A Delsarte–Yudin test of the tensor product of simplices with 4 and 5 vertices as a ground state of 1/r on S¹¹

N = 20 classical particles lie on the unit sphere in ℝ¹², and r is the chord between two. The energy E sums 1/r over all 190 pairs, and E₀ is its minimum. The candidate is the tensor products of unit vectors to the vertices of regular simplices of 4 and 5 points.

Bounds are rounded outwards (lower ones down, upper ones up). Unlike other decimals, differences from a bound (also as percentages) use its printed value.

Inner products multiply. Changing a factor contributes −1/3 and −1/4 respectively, in 3 and 4 ways.

With t = x·y = 1 − r²/2, a pair has f(t) = 1/(2 − 2t)^(1/2). The zonal polynomials of S¹¹ are P₁ = t, P₂ = (12t² − 1)/11, P₃ = (14t³ − 3t)/11, P₄ = (224t⁴ − 84t² + 3)/143, P₅ = (288t⁵ − 160t³ + 15t)/143, … Decimals are calculated from unrounded values, and then rounded.
t | partners n | f | P₂ | P₃ | P₄ | P₅
−1/3 | 3 | 0.612372 | 1/33 | 13/297 | −289/11583 | −7/3861
−1/4 | 4 | 0.632456 | −1/44 | 17/352 | −1/104 | −49/4576
1/12 | 12 | 0.738549 | −1/12 | −19/864 | 11/648 | 7/864
So E/N = ½ Σ n f = 6.61476. The candidate's structure factors S_k = 1 + Σ n P_k are S₁ = 0, S₂ = 0, S₃ = 35/33, S₄ = 4210/3861, S₅ = 150/143, so it's a 2-design. Any configuration's S_k are sums of squares, and for h = Σ c_k P_k,
2E/N = 20c₀ − h(1) + Σ n (f − h) + Σ_(k≥1) c_k S_k.
A bound needs h ≤ f and c₁, c₂, … ≥ 0.

Interpolating f at its own −1/3, −1/3, −1/4, −1/4, 1/12, 1/12 gives Newton coefficients 0.612372, 0.22964, 0.13629, 0.0903692, 0.0830567, 0.0795823, and h = 0.73226 + 0.40603 P₁ + 0.301661 P₂ + 0.207497 P₃ + 0.108061 P₄ + 0.0395148 P₅. It proves E₀/N ≥ 6.4250, and misses the candidate by (c₃S₃ + c₄S₄ + c₅S₅)/2 ≈ 0.190.

In an ideal 2-design, the 19 partners would have Σt = −1, Σt² = 2/3. Radau quadrature puts them at −1 and the root of 54t + 1, with weights 0.66, 18.34. The divided differences of f at −1, −1/54, −1/54 are
order 0: 0.5, 0.700649, 0.700649
order 1: 0.204435, 0.343955
order 2: 0.142153
Newton's products expand as
t + 1 = 1 + P₁
(t + 1)(t + 1/54) = 11/108 + (55/54) P₁ + (11/12) P₂
So h = 0.718913 + 0.34922 P₁ + 0.130307 P₂. The slack f − h = (t + 1)(t + 1/54)² f⁽³⁾(ξ)/6 is nonnegative, like every derivative of f. Hence E₀/N ≥ (20c₀ − h(1))/2 ≈ (20 × 0.718913 − 1.19844)/2, and
6.5899 ≤ E₀/N ≤ 6.6148.

These bounds differ by 0.0249, which is 6.9% of the 0.359 saved over random positions. Of the slack, 35.7% comes from t = −1/3, 30.7% from t = −1/4 and 33.6% from t = 1/12. The candidate is not a ground state: numerical descent reaches a verified E/N ≤ 6.5983, which is below the candidate's E/N by 0.0165, or 66% of the gap. So 6.5899 ≤ E₀/N ≤ 6.5983.

Lower degrees give 6.547 (degree 1, contacts at −0.053).